Ground-state bootstrap of three coupled Kerr oscillators

Bosonic modes a, b and c have, with no cut-off on the number of quanta,
  H = a†²a² + a†a + b†²b² + b†b + c†²c² + c†c − 0.25(a†b† + ab) − 0.25(b†c† + bc) − 0.25(a†c† + ac).
Bound its lowest eigenvalue E₀ on both sides.

Bounds, including derived ones, are rounded outwards (lower ones down, upper ones up). Widths and growth factors come from the printed numbers, and keep two significant digits.

Means are taken in a ground state, averaged over (a, b, c) → (−a, −b, −c), (b, c) → (c, b), (a, b) → (b, a) and complex conjugation, so they are real. The equations of motion are
  [a, H] = 2a†a² + a − 0.25b† − 0.25c†
  [b, H] = 2b†b² − 0.25a† + b − 0.25c†
  [c, H] = 2c†c² − 0.25a† − 0.25b† + c
Stationarity, ⟨[O, H]⟩ = 0, gives
  O = a²: 4⟨a†a³⟩ + 4⟨a²⟩ − 0.5⟨b†a⟩ − 0.5⟨c†a⟩ = 0
  O = ab: 2⟨a†a²b⟩ + 2⟨b†ab²⟩ − 0.25⟨a†a⟩ + 2⟨ab⟩ − 0.25⟨c†a⟩ − 0.25⟨b†b⟩ − 0.25⟨c†b⟩ − 0.25 = 0
  O = bc: 2⟨b†b²c⟩ + 2⟨c†bc²⟩ − 0.25⟨b†a⟩ − 0.25⟨c†a⟩ − 0.25⟨b†b⟩ + 2⟨bc⟩ − 0.25⟨c†c⟩ − 0.25 = 0
  O = ac: 2⟨a†a²c⟩ + 2⟨c†ac²⟩ − 0.25⟨a†a⟩ − 0.25⟨b†a⟩ + 2⟨ac⟩ − 0.25⟨c†b⟩ − 0.25⟨c†c⟩ − 0.25 = 0
No operator lowers the ground energy, so ⟨O†[H, O]⟩ ≥ 0:
  O = a: −2⟨a†²a²⟩ − ⟨a†a⟩ + 0.25⟨ab⟩ + 0.25⟨ac⟩ ≥ 0
  O = a†: 2⟨a†²a²⟩ + 5⟨a†a⟩ − 0.25⟨ab⟩ − 0.25⟨ac⟩ + 1 ≥ 0
  O = a†a: 0.25⟨ab⟩ + 0.25⟨ac⟩ ≥ 0
  O = a†b: 2⟨a†²b†a²b⟩ − 2⟨a†b†²ab²⟩ + 0.25⟨a†a²b⟩ + 4⟨a†b†ab⟩ + 0.25⟨a†abc⟩ − 0.25⟨b†ab²⟩ − 0.25⟨b†abc⟩ − 2⟨b†²b²⟩ + 0.5⟨ab⟩ + 0.25⟨bc⟩ ≥ 0

For a short certificate, H equals −0.1 + Σ v†Gv, where the positive pivots of G's Gaussian elimination show that it is a sum of squares:
  v = (c², b², a², 1), G = [1, 0, 0, −0.00452; 0, 1, 0, −0.00452; 0, 0, 1, −0.00452; −0.00452, −0.00452, −0.00452, 0.00121], pivots ≈ 1.0, 1.0, 1.0, 0.0011
    v†Gv = a†²a² + b†²b² + c†²c² − 0.00452(a†² + a²) − 0.00452(b†² + b²) − 0.00452(c†² + c²) + 0.00121
  v = (c, b, a, c†, b†, a†), G = [0.96707, −0.0158, −0.0158, 0.00452, −0.125, −0.125; −0.0158, 0.96707, −0.0158, −0.125, 0.00452, −0.125; −0.0158, −0.0158, 0.96707, −0.125, −0.125, 0.00452; 0.00452, −0.125, −0.125, 0.03293, 0.0158, 0.0158; −0.125, 0.00452, −0.125, 0.0158, 0.03293, 0.0158; −0.125, −0.125, 0.00452, 0.0158, 0.0158, 0.03293], pivots ≈ 0.97, 0.97, 0.97, 7.9×10⁻⁵, 7.5×10⁻⁵, 7.3×10⁻⁵
    v†Gv = 0.00452(a†² + a²) + a†a − 0.25(a†b† + ab) − 0.25(a†c† + ac) + 0.00452(b†² + b²) + b†b − 0.25(b†c† + bc) + 0.00452(c†² + c²) + c†c + 0.09879
So E₀ ≥ −0.1.

By themselves, squares O†O with O above degree 2 add nothing, since their leading terms can't cancel. They count in the rows that impose both ⟨O†O⟩ ≥ 0 and ⟨O†[H, O]⟩ ≥ 0. The table has the least and greatest ⟨H⟩ that the constraints allow, for all O up to a degree, from exactly checked semidefinite duals. The width between them is relative to 0.0947, the best upper bound's gain over the best coherent state, whose energy is about 0.

constraints | free moments | lower | upper | width | seconds
squares only | 20 | −0.0962 | none | — | 0.05
both, degree 2 | 33 | −0.0962 | −0.0843 | 0.13 | 0.2
both, degree 3 | 105 | −0.094735121 | −0.0947335 | 1.7×10⁻⁵ | 3
both, degree 4 | 254 | −0.0947350329 | −0.0947350324 | 5.3×10⁻⁹ | 100

A trial state with 18 oscillator states a mode gives E₀ ≤ −0.0947350328. With constraints left out at degree 3, each bound's distance from the opposite end of the best interval, [−0.0947350329, −0.0947350328], grows by the factor in brackets:

restriction | lower | upper
O above degree 2 only annihilates | −0.09507 (×3800) | −0.0875 (×4700)
O above degree 2 has at most one creation operator | −0.0947380 (×34) | −0.0879 (×4500)
no O above degree 2 mixes modes | −0.09507 (×3800) | −0.0920 (×1800)
⟨O†[H, O]⟩ ≥ 0 only to degree 2, stationarity kept | −0.094735122 (×1.0) | −0.0880 (×4400)
⟨O†O⟩ only to degree 2 | −0.09520 (×5300) | −0.09462 (×75)

With ⟨H⟩ at most the trial state's energy, the constraints bound other means, beside uncertified values.

mean of | certified at degree 3 | an optimum with squares only
a†a | [0.03154, 0.03155] | 0.033
a†²a² | [0.0006926, 0.0006940] | 0.00077
a†² + a² | [0.007931, 0.007935] | 0.012
a†b + b†a | [0.03260, 0.03261] | 0.035
a†b† + ab | [0.25527, 0.25528] | 0.26
a†b†ab | [0.01656, 0.01657] | 0.018

The vacuum gives E₀ ≤ 0. On the Fock states |0, 0, 0⟩, |0, 1, 1⟩, |1, 0, 1⟩, |1, 1, 0⟩, |2, 1, 1⟩,
  H = [0, −0.25, −0.25, −0.25, 0; −0.25, 2, 0, 0, 0; −0.25, 0, 2, 0, −0.25√2; −0.25, 0, 0, 2, −0.25√2; 0, 0, −0.25√2, −0.25√2, 6],
and the vector (1, 0.12, 0.12, 0.12, 0.01) gives E₀ ≤ −0.0907. The ratio ⟨a†²a²⟩/⟨a†a⟩² is in [0.6957, 0.6977], so the number distribution is narrower than Poisson's. The covariance of a†a and b†b is positive, in [0.01556, 0.01558].